Electron capture from hydrogen (n = 3) into N⁶⁺ (n = 16)

An electron in ℝ³ has H = −½Δ − 7/r_A − 1/r_B in atomic units, with A and B fixed R apart. In ξ = (r_A+r_B)/R and η = (r_B−r_A)/R, the level 17vπ of NH⁷⁺ has axial angular momentum m = 1, no node in ξ and 15 nodes in η, and 18wπ has one more in η (the names are those of the united atom). How close do their energies E come for 130 ≤ R ≤ 170?

Bounds are rounded outwards (lower ones down, upper ones up). Percentages and the tables' bounds on the gap come from the printed numbers.

A's n = 16 parabolic state with n₁ = 0, n₂ = 14 has E ≈ −0.09570 − 1/R − 48/R² − 2406/R³, and B's n = 3 state with n₂ = 1 has E ≈ −1/18 − 7/R − 63/(2R²) + 63/R³. To order 1/R these uncertified curves meet at 6/(185/4608) = 149, and with all their terms at 144. Their combinations have 14 + 1 = 15 or 16 nodes in η.

With E = −2p²/R², 2r_Ar_B(H−E) is the sum of X = −∂(ξ²−1)∂ + 1/(ξ²−1) + p²(ξ²−1) − 8Rξ on ξ > 1 and Y = −∂(1−η²)∂ + 1/(1−η²) + p²(1−η²) − 6Rη on |η| < 1. Both levels use X's lowest eigenvalue α, with Y's 16th or 17th β. Those never coincide, so 17vπ and 18wπ can't cross. As α + β grows with p and vanishes at a level, the level is above a trial energy exactly when α + β > 0 there. On Laguerre and Legendre series, X and Y are diagonal plus a sum of squares. Dropping the squares beyond a cut gives exact floors under α and β, and zeroing the coefficients beyond it gives ceilings.
At R = 141.98345 and p = 32.76541, 17vπ has α ≤ −1042.43339 and β ≤ 1042.43314, so α + β ≤ −0.00025, and 18wπ has α ≥ −1042.4334 and β ≥ 1042.4335, so α + β ≥ 0.0001. In Y, 1074(1−η²) − 851.9η crests at η = −0.40 with the value 1242.9, 200.5 above 17vπ's β ≈ 1042.4, so the electron has to tunnel from B to A.

At 141.98345, cuts at N Laguerre and L Legendre terms give:
N | L | 17vπ | 18wπ | apart by at least | time
3 | 41 | [−0.122, −0.106] | [−0.111, −0.103] | overlap | 40 ms
3 | 45 | [−0.1077, −0.1065] | [−0.1076, −0.1062] | overlap | 50 ms
4 | 49 | [−0.106523, −0.106508] | [−0.106514, −0.106505] | overlap | 50 ms
4 | 53 | [−0.1065131, −0.1065088] | [−0.1065103, −0.1065087] | overlap | 50 ms
5 | 53 | [−0.106508977, −0.106508913] | [−0.106508875, −0.106508814] | 0.000000038 | 50 ms
6 | 57 | [−0.1065089206, −0.1065089201] | [−0.1065088223, −0.1065088219] | 0.0000000978 | 60 ms

From 130 to 170 the two trade places. The last column has each one's probability (uncertified) of being on B's side of the crest in Y's potential.
R | 17vπ | 18wπ | gap ≤ | on B
130 | [−0.1114, −0.1113] | [−0.1082, −0.1081] | 0.0033 | >0.99, <0.01
141.9825 | [−0.10650924, −0.10650923] | [−0.10650898, −0.10650897] | 2.7×10⁻⁷ | 0.96, 0.04
141.9831 | [−0.10650903, −0.10650902] | [−0.10650890, −0.10650889] | 1.4×10⁻⁷ | 0.82, 0.18
141.98345 | [−0.10650892021, −0.10650892020] | [−0.10650882195, −0.10650882194] | 9.83×10⁻⁸ | 0.48, 0.52
141.9838 | [−0.10650886, −0.10650885] | [−0.10650872, −0.10650871] | 1.5×10⁻⁷ | 0.16, 0.84
141.9845 | [−0.10650876, −0.10650875] | [−0.10650847, −0.10650846] | 3.0×10⁻⁷ | 0.03, 0.97
170 | [−0.1040, −0.1039] | [−0.0979, −0.0978] | 0.0062 | <0.01, >0.99

A table says nothing between its rows, but the product RE falls as R grows, by the virial theorem. So on a stretch [x, y] the gap is at least (y × 18wπ's floor at y − x × 17vπ's ceiling at x)/y. For instance,
on [161, 170], (161×0.1046 − 170×0.0979)/170 ≥ 0.00116;
on [154.9, 161], (154.9×0.1051 − 161×0.1003)/161 ≥ 0.000817;
on [150.8, 154.9], (150.8×0.1055 − 154.9×0.1022)/154.9 ≥ 0.000507;
on [141.983475, 141.983553], (141.983475×0.106508914 − 141.983553×0.106508795)/141.983553 ≥ 6.04×10⁻⁸;
on [141.9834, 141.983475], (141.9834×0.106508932 − 141.983475×0.106508816)/141.983475 ≥ 5.97×10⁻⁸;
on [141.983322, 141.9834], (141.983322×0.106508953 − 141.9834×0.106508835)/141.9834 ≥ 5.94×10⁻⁸;
on [130.4, 134.4], (130.4×0.1112 − 134.4×0.1076)/134.4 ≥ 0.000290;
on [130, 130.4], (130×0.1113 − 130.4×0.1082)/130.4 ≥ 0.00275.
65 stretches prove a gap of at least 5.00×10⁻⁸, 90 stretches (5.9 s) prove 9.00×10⁻⁸, and 139 stretches (9.3 s) prove 9.65×10⁻⁸. So the least gap is in [9.65×10⁻⁸, 9.83×10⁻⁸], which fixes it to 1.9%; its top end is 0.00018% of hydrogen's n = 3 binding energy.

The slopes of the two series differ by 6/R² − 33/R³ − 7407/R⁴ = 0.000268 at R = 142. With that, Landau–Zener theory (no bound) gives even odds of capture in one passage at the radial speed π(9.83×10⁻⁸)²/(2 ln 2 × 0.000268) = 8.2×10⁻¹¹.